Two protons and seven neutrons in the 0h11/2 shell with a schematic force: bounds on the lowest I = 1/2, T = 5/2 level

Two protons and seven neutrons occupy one j = 11/2 orbit, a finite basis of 24 states. In MeV,
H = −n₀ + n₁ − 2 n₂ + n₃ + 3 n₄ + 3 n₅ + n₆ + 2 n₈ + 2 n₁₀ + n₁₁,
where n_J counts the pairs of angular momentum J = 0, …, 11 (isospin 1 for even J, 0 for odd). Bound E, the lowest of the 33 levels with total spin I = 1/2 and isospin T = 5/2.

Bounds are rounded outwards (lower ones down, upper ones up), and the certificate's collected terms down. Gaps and percentages come from the printed numbers.

⟨H⟩ depends only on the mean n_J ≥ 0, so minimizing it under any conditions that every state obeys bounds E from below. There are 9·8/2 = 36 pairs, so E ≥ 36·(−2) = −72. Written as a sum over pairs, T² fixes Y = n₀ + n₂ + n₄ + n₆ + n₈ + n₁₀ at T(T + 1)/2 + 3·9·7/8 = 28. Likewise I² fixes X = 2 n₁ + 6 n₂ + 12 n₃ + 20 n₄ + 30 n₅ + 42 n₆ + 56 n₇ + 72 n₈ + 90 n₉ + 110 n₁₀ + 132 n₁₁ at I(I + 1) + 9·7·j(j + 1) = 3/4 + 9009/4 = 2253. These sum rules give −8.43, at n₂ ≈ 18.11, n₁₀ ≈ 9.89 and n₁₁ = 8.

The square of the rank-k multipole operator (k = 2, …, 11) can't be negative. Recoupled into pairs, it is G_k = 9 + 2 Σ R_k(J) n_J ≥ 0, with R_k(J) = −12(−1)^J{11/2 11/2 J; 11/2 11/2 k} (a 6j symbol). The isovector one (k ≥ 1) is G′_k = 27 + 2 (Σ_(J even) − 3 Σ_(J odd)) R_k(J) n_J ≥ 0. The SO(5) quasi-spin Casimir gives n₀ = [(9 − v)(21 − v)/4 + t(t + 1) − 35/4]/12 at seniority v and reduced isospin t. State counting allows (v, t) = (3, 1/2), (5, 5/2), (5, 3/2), (5, 1/2), (7, 5/2) and (7, 3/2), with n₀ = 19/12, 4/3, 11/12, 2/3, 7/12 and 1/6, so 1/6 ≤ n₀ ≤ 19/12.

Of these 23 inequalities the minimum violates seven. Each step imposes the violated one that raises the bound most. Only the closest runners-up are named, and bounds come from the unrounded minima.
1. G₁₁ = 9 − (1352078 n₀ − 1144066 n₁ + 817190 n₂ − 490314 n₃ + 245157 n₄ − 100947 n₅ + 33649 n₆ − 8855 n₇ + 1771 n₈ − 253 n₉ + 23 n₁₀ − n₁₁)/676039 is −12.9 there. Imposing G₁₁ ≥ 0 gives E ≥ 11.00, at n₁ ≈ 3.31, n₂ ≈ 12.08, n₉ ≈ 4.69 and n₁₀ ≈ 15.92. In its place, G₃ (which was −13) would give 2.58, G′₁ (which was −36) would give −3.70 and G₈ (which was −9.8) would give −4.52.
2. G₃ = 9 − (6006 n₀ + 4998 n₁ + 3198 n₂ + 1006 n₃ − 1058 n₄ − 2450 n₅ − 2730 n₆ − 1722 n₇ + 294 n₈ + 2358 n₉ + 2574 n₁₀ − 2178 n₁₁)/3003 is −26.7 there. Imposing G₃ ≥ 0 gives E ≥ 15.82, at n₁ ≈ 1.94, n₂ ≈ 9.80, n₆ ≈ 8.99, n₁₀ ≈ 9.21 and n₁₁ ≈ 6.06. In its place, G₈ (which was −3.1) would give 13.28, G₅ (which was −1.6) would give 12.06 and G′₁₁ (which was −4.4) would give 11.99.
3. G₈ = 9 + (92378 n₀ − 646 n₁ − 47158 n₂ + 4522 n₃ + 36499 n₄ − 15485 n₅ − 25365 n₆ + 36411 n₇ − 22287 n₈ + 7681 n₉ − 1463 n₁₀ + 121 n₁₁)/46189 is −6.2 there. Imposing G₈ ≥ 0 gives E ≥ 17.79, at n₁ ≈ 0.03766, n₂ ≈ 7.147, n₆ ≈ 9.655, n₇ ≈ 4.229, n₉ ≈ 3.733 and n₁₀ ≈ 11.197. In its place, G′₁ (which was −7.9) would give 16.37.
4. G₅ = 9 − (14586 n₀ + 8466 n₁ − 102 n₂ − 5950 n₃ − 5695 n₄ − 307 n₅ + 4953 n₆ + 4269 n₇ − 2445 n₈ − 5625 n₉ + 4851 n₁₀ − 1089 n₁₁)/7293 is −4.5 there. Imposing G₅ ≥ 0 gives E ≥ 20.98, at n₀ ≈ 0.7899, n₂ ≈ 5.377, n₄ ≈ 0.8548, n₆ ≈ 12.323, n₉ ≈ 7.667, n₁₀ ≈ 8.655 and n₁₁ ≈ 0.3327. In its place, n₀ ≥ 1/6 would give 18.02.
5. G′₅ = 27 − (14586 n₀ − 25398 n₁ − 102 n₂ + 17850 n₃ − 5695 n₄ + 921 n₅ + 4953 n₆ − 12807 n₇ − 2445 n₈ + 16875 n₉ + 4851 n₁₀ + 3267 n₁₁)/7293 is −5.85 there. Imposing G′₅ ≥ 0 gives E ≥ 21.11, at n₀ ≈ 0.3650, n₂ ≈ 6.055, n₄ ≈ 1.144, n₆ ≈ 11.082, n₇ ≈ 1.062, n₉ ≈ 6.569, n₁₀ ≈ 9.354 and n₁₁ ≈ 0.3695. In its place, G′₁ (which was −0.10) would give 20.99.
Now all 23 hold. For a certificate, subtract the conditions with rounded multipliers, collect terms, and give all 36 pairs the lowest coefficient:
H ≥ H − 0.9406 G₁₁ − 0.5925 G₃ − 1.357 G₈ − 0.8158 G₅ − 0.02184 G′₅ − 3.069 (Y − 28) − 0.01891 (X − 2253)
≥ 94.5934 − 2.0416 n₀ + 1.2464 n₁ − 2.0408 n₂ − 0.4556 n₃ − 2.0413 n₄ + 2.2322 n₅ − 2.0410 n₆ − 2.0416 n₇ − 1.9961 n₈ − 2.0414 n₉ − 2.0411 n₁₀ − 2.0415 n₁₁
≥ 94.5934 − 36·2.0416 ≥ 21.09. The unrounded certificate, which isn't printed, proves the stronger 21.11.
Leaving out one group at a time, the linear program falls to −0.94 without the odd-rank G_k, to 17.23 without the even-rank G_k and to 20.98 without the G′_k, and can spare seniority.

Trial states in this sector bound E from above. One of greatest G₂, with n_J ≈ 0.63, 0.55, 3.42, 1.01, 5.31, 1.23, 5.37, 0.92, 5.00, 0.86, 8.27, 3.42, gives E ≤ 49.05. The best I = 1/2, T = 5/2 vector in 2,624 determinants (0.6 s), with n_J ≈ 0.22, 0.28, 4.47, 0.57, 3.53, 0.90, 6.28, 2.03, 4.97, 2.61, 8.53, 1.62, gives E ≤ 39.85. The best vector's excess of 18.76 MeV over 21.09 comes from the certificate's terms (multiplier times value in the unrounded state), led by 1.357·3.34 for G₈ (24%), 4.2738·0.895 for n₅ (20%), 0.8158·4.36 for G₅ (19%), 0.9406·2.59 for G₁₁ (13%) and 0.5925·3.30 for G₃ (10%).

For O of the form a†a†a† (T1) or a†a†a (T2), the three-body terms of O†O + OO† ≥ 0 cancel, which leaves 61 matrix conditions on the n_J, of size ≤ 12. Step 5 violates 26, above all T2 at rank 5/2 and isospin 1/2. That one implies −49 n₀ − 19 n₁ − 23 n₂ + 6 n₃ + 57 n₄ + 21 n₅ + 8 n₆ + 37 n₇ + 26 n₈ − 3 n₉ − 31 n₁₀ + 28 n₁₁ ≥ 0, where step 5 has −263, and this cut alone gives 22.38. With all 61, a minimum (uncertified) has n_J ≈ 0.17, 0.20, 5.25, 0.87, 2.65, 0.14, 7.03, 2.20, 4.61, 2.74, 8.29, 1.85.
conditions | E ≥ | gap | time
sum rules | −8.43 | 421% | <1 ms
linear program | 21.11 | 164% | 5 ms
+ T1 | 22.45 | 152% | 40 ms
+ T2 | 33.44 | 56% | 90 ms
Gaps to the upper bound are shares of the 11.46 MeV of binding below 51.31, the mean energy of all T = 5/2 states. So 33.44 ≤ E ≤ 39.85 MeV, with the lower bound from the T2 row, whose own certificate isn't printed.

Nearby spins have these numbers of levels, two lower bounds and upper bound.
I | levels | linear program | + T1, T2 | E ≤
1/2 | 33 | 21.11 | 33.44 | 39.85
3/2 | 65 | 21.17 | 33.05 | 38.86
5/2 | 94 | 21.26 | 32.69 | 39.19
7/2 | 120 | 21.39 | 32.70 | 38.79
9/2 | 140 | 21.56 | 32.86 | 38.92
11/2 | 157 | 21.77 | 33.08 | 39.24
13/2 | 166 | 22.02 | 33.35 | 40.15
15/2 | 173 | 22.30 | 33.68 | 40.39
The lowest T = 5/2 level lies at or below 38.79. Run on all 28 possible spins, listed or not, the linear program leaves I ≤ 53/2 for it, the least bound among the rest being 40.16 at I = 55/2. Adding T1 and T2 leaves I ≤ 31/2, the least bound among the rest being 38.82 at I = 33/2.